Ground-state bootstrap of a chain of quartic oscillators

On the whole of ℝ³, with ħ = 1, H = ½(p_x² + p_y² + p_z²) + V and
  V = (x² + y² + z²) + (x⁴ + y⁴ + z⁴) + 0.25[(x − y)² + (y − z)²] − 0.5x.
Bound the ground energy E₀ on both sides.

Bounds, including derived ones, are rounded outwards (lower ones down, upper ones up). Widths, growth factors and percentages come from the printed numbers, and keep two significant digits.

Expanded, V = x⁴ + y⁴ + z⁴ + 1.25x² − 0.5xy + 1.5y² − 0.5yz + 1.25z² − 0.5x. The partial derivatives of V are
  V_x = 4x³ + 2.5x − 0.5y − 0.5
  V_y = 4y³ − 0.5x + 3y − 0.5z
  V_z = 4z³ − 0.5y + 2.5z
Stationarity, ⟨[H, O]⟩ = 0, gives
  O = xp_x: ⟨p_x²⟩ = 4⟨x⁴⟩ + 2.5⟨x²⟩ − 0.5⟨xy⟩ − 0.5⟨x⟩
  O = yp_y: ⟨p_y²⟩ = 4⟨y⁴⟩ − 0.5⟨xy⟩ + 3⟨y²⟩ − 0.5⟨yz⟩
  O = zp_z: ⟨p_z²⟩ = 4⟨z⁴⟩ − 0.5⟨yz⟩ + 2.5⟨z²⟩
  O = p_x: 4⟨x³⟩ + 2.5⟨x⟩ − 0.5⟨y⟩ − 0.5 = 0
  O = p_y: 4⟨y³⟩ − 0.5⟨x⟩ + 3⟨y⟩ − 0.5⟨z⟩ = 0
So E₀ = ⟨ε⟩, with ε = 3x⁴ + 3y⁴ + 3z⁴ + 2.5x² − xy + 3y² − yz + 2.5z² − 0.75x.

Every state has ⟨O†O⟩ ≥ 0, and the ground state also has ⟨O†[H, O]⟩ ≥ 0, as O cannot lower its energy. For O = ∂_x + W, with a polynomial W, these are ⟨P⟩ ≥ 0 and ⟨N⟩ ≥ 0, where
  P = xV_x + W² − W_x, N = ½V_xx − 2WV_x + 0.5|∇W|², and likewise in the other variables.

From below:
  O = ∂_x − 0.2 + 1.9x − 0.1y + 0.2x²: P₁ = 4.04x⁴ + 0.76x³ − 0.04x²y + 6.03x² − 0.88xy + 0.01y² − 1.66x + 0.04y − 1.86
  O = ∂_y − 0.1x + 2y − 0.1z: P₂ = 4y⁴ + 0.01x² − 0.9xy + 0.02xz + 7y² − 0.9yz + 0.01z² − 2
  O = ∂_z − 0.1y + 1.9z: P₃ = 4z⁴ + 0.01y² − 0.88yz + 6.11z² − 1.9
  ε − 0.5P₁ − 0.5P₂ − 0.5P₃ = 0.98x⁴ + y⁴ + z⁴ − 0.38x³ + 0.02x²y − 0.52x² − 0.11xy − 0.01xz − 0.51y² − 0.11yz − 0.56z² + 0.08x − 0.02y + 2.88
This equals 2.55 + vᵀGv, where the positive pivots of G's Gaussian elimination show that it is a sum of squares:
  v = (z², yz, y², xz, x², y, x, 1), G = [1, 0, −0.07, 0, −0.02, 0, 0, −0.28; 0, 0.14, 0, 0, 0, 0, 0.018, −0.055; −0.07, 0, 1, 0, 0, 0, 0, −0.3; 0, 0, 0, 0.04, 0, −0.018, 0, −0.005; −0.02, 0, 0, 0, 0.98, 0.01, −0.19, −0.31; 0, 0, 0, −0.018, 0.01, 0.09, −0.055, −0.01; 0, 0.018, 0, 0, −0.19, −0.055, 0.1, 0.04; −0.28, −0.055, −0.3, −0.005, −0.31, −0.01, 0.04, 0.33], pivots ≈ 1.0, 0.14, 1.0, 0.040, 0.98, 0.082, 0.026, 0.0085
Hence E₀ ≥ 2.55.

From above:
  O = ∂_x + 2.6x: N₄ = −20.8x⁴ − 7x² + 2.6xy + 2.6x + 4.63
  O = ∂_y + 2.6y: N₅ = −20.8y⁴ + 2.6xy − 9.6y² + 2.6yz + 4.88
  O = ∂_z + 2.6z: N₆ = −20.8z⁴ + 2.6yz − 7z² + 4.63
  −ε − 0.21N₄ − 0.21N₅ − 0.21N₆ − 0.06V_x = 1.368x⁴ + 1.368y⁴ + 1.368z⁴ − 0.24x³ − 1.03x² − 0.092xy − 0.984y² − 0.092yz − 1.03z² + 0.054x + 0.03y − 2.9394
This equals −3.6 + vᵀGv:
  v = (z², yz, y², x², y, x, 1), G = [1.368, 0, −0.06, 0, 0, 0, −0.515; 0, 0.12, 0, 0, 0, 0, −0.046; −0.06, 0, 1.368, 0, 0, 0, −0.51; 0, 0, 0, 1.368, 0, −0.12, −0.55; 0, 0, 0, 0, 0.036, −0.046, 0.015; 0, 0, 0, −0.12, −0.046, 0.07, 0.027; −0.515, −0.046, −0.51, −0.55, 0.015, 0.027, 0.6606], pivots ≈ 1.4, 0.12, 1.4, 1.4, 0.036, 7.0×10⁻⁴, 0.0078
Hence E₀ ≤ 3.6.

Give weight 1 to x, y and z and weight 2 to each momentum. Both conditions, for all O up to a total weight, and stationarity, for products of two such O, form a semidefinite program in the moments. Its least and greatest ⟨H⟩ bound E₀, and its duals are checked exactly. The width between the bounds is relative to the zero-point energy, E₀ − min V ≈ 3.02.

constraints | free moments | lower | upper | width | seconds
⟨V⟩ with position moments only | 34 | −0.0502 | none | — | 0.02
weight 2, without ⟨O†[H, O]⟩ ≥ 0 | 28 | 2.65 | none | — | 0.03
weight 2 (13 operators) | 46 | 2.65 | 3.51 | 0.28 | 0.05
weight 3 (32 operators) | 134 | 2.9730 | 2.996 | 0.0076 | 1
weight 4 (71 operators) | 263 | 2.9745929 | 2.97478 | 6.2×10⁻⁵ | 24

Trial states give E₀ ≤ 2.9799 (Hartree product) and E₀ ≤ 2.9745971 (24 oscillator states a variable). The bootstrap's upper bound passes the first at weight 4.

With constraints left out at weight 3, each bound's distance from the opposite end of the best interval, [2.9745929, 2.9745971], grows by the factor in brackets:

restriction | lower | upper
⟨O†O⟩ only without momenta | 1.53 (×900) | 3.49 (×24)
⟨O†[H, O]⟩ ≥ 0 only to weight 2, stationarity kept | 2.65 (×200) | 3.51 (×25)
no O of weight 3 acts on x | 2.86 (×72) | 3.17 (×9.1)
no O of weight 3 acts on y | 2.87 (×65) | 3.16 (×8.7)
no O of weight 3 acts on z | 2.86 (×72) | 3.17 (×9.1)

The same constraints bound other means. The further columns are uncertified.

mean of | certified at weight 3 | a loose optimum at weight 2, without ⟨O†[H, O]⟩ ≥ 0 | Hartree product state
x | [0.0990, 0.1042] | 0.088 | 0.10
y | [0.0072, 0.0119] | 0.0074 | 0.0094
z | [−0.0017, 0.0037] | 0.00065 | 0.00095
x² | [0.2297, 0.2340] | 0.27 | 0.23
y² | [0.2134, 0.2170] | 0.25 | 0.22
z² | [0.2210, 0.2253] | 0.27 | 0.22
xy | [0.0099, 0.0129] | 0.018 | 0.00095
yz | [0.0091, 0.0120] | 0.017 | 0 within 10⁻⁴
xz | [−0.0008, 0.0025] | 0.0018 | 0 within 10⁻⁴

The variance of z is at least 0.22, so the dipole sum rule makes its polarizability at least 4 × 0.22² ≥ 0.193. A Gaussian with variances 0.22, 0.21 and 0.22, centred at (0.1, 0.01, 0), gives E₀ ≤ 2.9949, above the best upper bound by 0.67% of the zero-point energy. The harmonic approximation min V + ½Σω, with min V ≈ −0.050 and ω ≈ 1.45, 1.66, 1.90, gives 2.455, which is provably too low.